Rydberg blockade on a 16-site fragment of the simple cubic lattice, at detuning Δ = 3

Among 16 atoms, the blockaded pairs are 1–2, 1–4, 2–7, 3–4, 3–9, 4–5, 4–7, 4–11, 5–12, 6–7, 6–13, 7–8, 7–14, 8–16, 9–10, 9–11, 10–12, 11–12, 11–14, 13–14, 13–15, 14–16, 15–16. No such pair may be doubly excited. In units of half the Rabi frequency, H = −Σ σˣᵢ − Δk on the allowed configurations, where k counts excited atoms and Δ = 3. Bound the lowest energy E₀.

Bounds, including those on Hψ/ψ, ⟨k⟩ and the cliques' levels, are rounded outwards (lower ones down, upper ones up). Widths come from the printed bounds.

Keeping the blockade only inside the cliques {1,2}, {3,9}, {4,5}, {6,13}, {7,8}, {10,12}, {11,14}, {15,16} enlarges the space, which can only lower the energy. Each clique is then a superatom whose drive grows as √size, with lowest level −(3 + √(9 + 4×2))/2 > −3.562, so E₀ ≥ −8×3.562 = −28.496.

Off-diagonal elements are ≤ 0, so E₀ ≥ min Hψ/ψ for any ψ > 0 (Barta). The N(k) configurations with k excitations leave at most F(k) atoms free to be excited. Take ψ = 1.78ᵏ. Then Hψ/ψ (last column) is lowest for an excited set that leaves the most free:
k | N | such a set | its free atoms | F | −k/1.78 − 3k − 1.78F ≥
0 | 1 | {} | {1…16} | 16 | −28.48
1 | 16 | {1} | {3,5…16} | 13 | −26.71
2 | 97 | {1,3} | {5,6,7,8,10…16} | 11 | −26.71
3 | 290 | {3,5,10} | {1,2,6,7,8,11,13,14,15,16} | 10 | −28.49
4 | 466 | {1,3,5,10} | {6,7,8,11,13,14,15,16} | 8 | −28.49
5 | 414 | {1,3,5,10,11} | {6,7,8,13,15,16} | 6 | −28.49
6 | 205 | {3,5,6,8,10,15} | {1,2,11,14} | 4 | −28.5
7 | 56 | {1,3,5,6,8,10,15} | {11,14} | 2 | −28.5
8 | 6 | {1,3,5,6,8,10,11,15} | {} | 0 | −28.5
So this ψ gives E₀ ≥ −28.50. From above, ψ = 3.5ᵏ weights the rows by N×12.25ᵏ, mostly k = 5 (1.8%), k = 6 (11.2%), k = 7 (37.5%) and k = 8 (49.2%). The unrounded weights give ⟨k⟩ ≥ 7.337, so E₀ ≤ −(3 + 2/3.5)⟨k⟩ ≤ −26.20.

Now let ψ be any function of k. Barta gives E₀ ≥ −28.5 if every ratio r(k) = ψ(k+1)/ψ(k) has F(k)r(k) ≤ 28.5 − 3k − k/r(k−1). Rounding each down:
  r(0) = 28.5/16 → 1.781
  r(1) = (28.5 − 3 − 1/1.781)/13 → 1.918
  r(2) = (28.5 − 6 − 2/1.918)/11 → 1.95
  r(3) = (28.5 − 9 − 3/1.95)/10 → 1.796
  r(4) = (28.5 − 12 − 4/1.796)/8 → 1.784
  r(5) = (28.5 − 15 − 5/1.784)/6 → 1.782
  r(6) = (28.5 − 18 − 6/1.782)/4 → 1.783
  r(7) = (28.5 − 21 − 7/1.783)/2 → 1.787
and finally 28.5 − 24 − 8/1.787 ≈ 0.023 ≥ 0. This is a tridiagonal eigenproblem with squared off-diagonals (k+1)F(k) = 16, 26, 33, 40, 40, 36, 28, 16. Rayleigh's upper bound replaces F(k) by its mean (k+1)N(k+1)/N(k), giving 16, 2²×97/16 ≈ 24.3, 3²×290/97 ≈ 26.9, 4²×466/290 ≈ 25.7, 5²×414/466 ≈ 22.2, 6²×205/414 ≈ 17.8, 7²×56/205 ≈ 13.4, 8²×6/56 ≈ 6.86.

Barta's and Rayleigh's bounds, each optimized separately, with parameters counted after symmetry and widths relative to the 2.9453 that driving provably gains below −24:
  ψ(k), from the two tridiagonal eigenvalues (8 parameters): [−28.4922, −26.2134], 77%
  a factor per excited atom (6 parameters): [−28.4925, −26.9448], 53%
  × a function of k (13 parameters): [−27.8110, −26.9448], 29%
  × a factor per free atom (19 parameters, 0.1 s): [−26.9641, −26.9452], 0.64%
  × second-neighbour pair factors (28 parameters, 0.1 s): [−26.9537, −26.9452], 0.29%
  eigenvector (all 1551 configurations): [−26.9454, −26.9453]

Eigenvectors also give E₀ ≥ −25.1539 at Δ = 2.75 and −28.7608 at 3.25. By concavity in Δ, the ground state's ⟨k⟩ lies between 4(26.9453 − 25.1539) = 7.1656 and 4(28.7608 − 26.9453) = 7.262. So a measurement finds one of the 6 maximum independent sets with probability ≥ ⟨k⟩ − 7 ≥ 0.1656 (numerically 0.44).